Ising triangular prism of six spins with a uniform cavity mode

With Pauli matrices X, Y, Z, and no cut-off on the quanta, whose energy is the unit,
H = h + a†a + gV(a + a†), g = 0.4,
h = 0.25(X₁ + X₂ + X₃ + X₄ + X₅ + X₆) + 0.25(Z₁Z₂ + Z₁Z₃ + Z₁Z₄ + Z₂Z₃ + Z₂Z₅ + Z₃Z₆ + Z₄Z₅ + Z₄Z₆ + Z₅Z₆),
V = Z₁ + Z₂ + Z₃ + Z₄ + Z₅ + Z₆.
Enclose the lowest energy E.

Bounds are rounded outwards (lower ones down, upper ones up). Gaps come from the printed numbers.

h has the lowest level −1.969. With |A|² = A†A, dropping |a + gV|² leaves h − 0.16V² ≥ −3.736, where
V² = 6 + 2(Z₁Z₂ + Z₁Z₃ + Z₁Z₄ + Z₁Z₅ + Z₁Z₆ + Z₂Z₃ + Z₂Z₄ + Z₂Z₅ + Z₂Z₆ + Z₃Z₄ + Z₃Z₅ + Z₃Z₆ + Z₄Z₅ + Z₄Z₆ + Z₅Z₆).
The bound ignores the commutators
C = [h, V] = −0.5i(Y₁ + Y₂ + Y₃ + Y₄ + Y₅ + Y₆),
D = [V, C] = −X₁ − X₂ − X₃ − X₄ − X₅ − X₆,
C†C = 1.5 + 0.5(Y₁Y₂ + Y₁Y₃ + Y₁Y₄ + Y₁Y₅ + Y₁Y₆ + Y₂Y₃ + Y₂Y₄ + Y₂Y₅ + Y₂Y₆ + Y₃Y₄ + Y₃Y₅ + Y₃Y₆ + Y₄Y₅ + Y₄Y₆ + Y₅Y₆).

Eigenstates have ⟨[H, Va]⟩ = ⟨(C − V)a − gV²⟩ = 0. Adding cg times this and its adjoint turns the square into |a + g(1 − c)V − gcC|², and leaves h − g²[(1 + c²)V² − c(1 − c)D + c²C†C]. Its lowest level, a lower bound on E for any c, is at least −3.734 at c = 0.01, −3.733 at 0.02, −3.733 at 0.03, −3.736 at 0.05 and −3.766 at 0.1 (near the best of eleven values tried, 20 ms in all). For c = 0.03 the operator is
h − 0.160144V² + 0.004656D − 0.000144C†C = −0.96108 + 0.245344(X₁ + X₂ + X₃ + X₄ + X₅ + X₆) − 0.000072(Y₁Y₂ + Y₁Y₃ + Y₁Y₄ + Y₁Y₅ + Y₁Y₆ + Y₂Y₃ + Y₂Y₄ + Y₂Y₅ + Y₂Y₆ + Y₃Y₄ + Y₃Y₅ + Y₃Y₆ + Y₄Y₅ + Y₄Y₆ + Y₅Y₆) − 0.070288(Z₁Z₂ + Z₁Z₃ + Z₁Z₄ + Z₂Z₃ + Z₂Z₅ + Z₃Z₆ + Z₄Z₅ + Z₄Z₆ + Z₅Z₆) − 0.320288(Z₁Z₅ + Z₁Z₆ + Z₂Z₄ + Z₂Z₆ + Z₃Z₄ + Z₃Z₅).

The adiabatic bound works with the coordinate q = (a + a†)/2 instead. The zero-point energy of an oscillator of frequency κ gives a†a ≥ (1 − κ²)q² − (1 − κ)/2, and what is left can be minimized at each q. The lowest level of h + 0.8qV is concave in q, so it lies above its chords, and its slope is at most 4.8 in size. At q = 0, ±0.4, …, ±2.8 it is at least −1.969, −2.183, −2.862, −4.101, −5.754, −7.564, −9.428, −11.315. With κ = 0.05 the worst piece is 1.756 − 4.66q + 0.9975q² − 0.475, at q ≈ 2.336, so E ≥ −4.162. A finer and wider grid gives −4.160 at κ = 0.05, and a coherent state at q = 2.3 gives E ≤ −3.668.

Ritz gives −2.154 with 1 quantum, −2.273 with 2, −2.699 with 4, −3.475 with 8 and −3.68617 with 16. From below, E ≥ x if every 64×64 pivot Fₙ = h + n − x − (n + 1)g²VFₙ₊₁⁻¹V is positive, where a completed square shows Fₙ ≥ n/2 for large n. With that and Ritz at 35 quanta, E is in [−3.6867183, −3.6867182] (0.1 s). Relative to the shift from h's level (≈ 1.72) the gaps are 2.9% (square), 2.7% (commutator) and 28% (adiabatic).

uncertified means | h | V² | D | C†C
lowest level at c = 0 | 1.57 | 33.13 | 1.86 | 1.28
at c = 0.03 | 1.59 | 33.26 | 1.82 | 1.30
Ritz state, with ⟨a†a⟩ ≈ 5.4 | 1.76 | 34.19 | 1.42 | 1.52

As g varies, with the lower bounds on the left:
g | square | commutator (c) | adiabatic (κ) | E | coherent state
0.1 | −1.991 | −1.985 (0.25) | −1.994 (0.95) | [−1.980, −1.979] | −1.968
0.2 | −2.066 | −2.042 (0.25) | −2.094 (0.75) | [−2.016, −2.015] | −1.968
0.3 | −2.251 | −2.200 (0.2) | −2.271 (0.4) | [−2.111, −2.110] | −1.968
0.4 | −3.736 | −3.733 (0.03) | −4.160 (0.05) | [−3.687, −3.686] | −3.668
0.6 | −10.776 | −10.776 (0.01) | −11.263 (0) | [−10.764, −10.763] | −10.754
0.8 | −20.824 | −20.824 (0) | −21.318 (0) | [−20.818, −20.817] | −20.814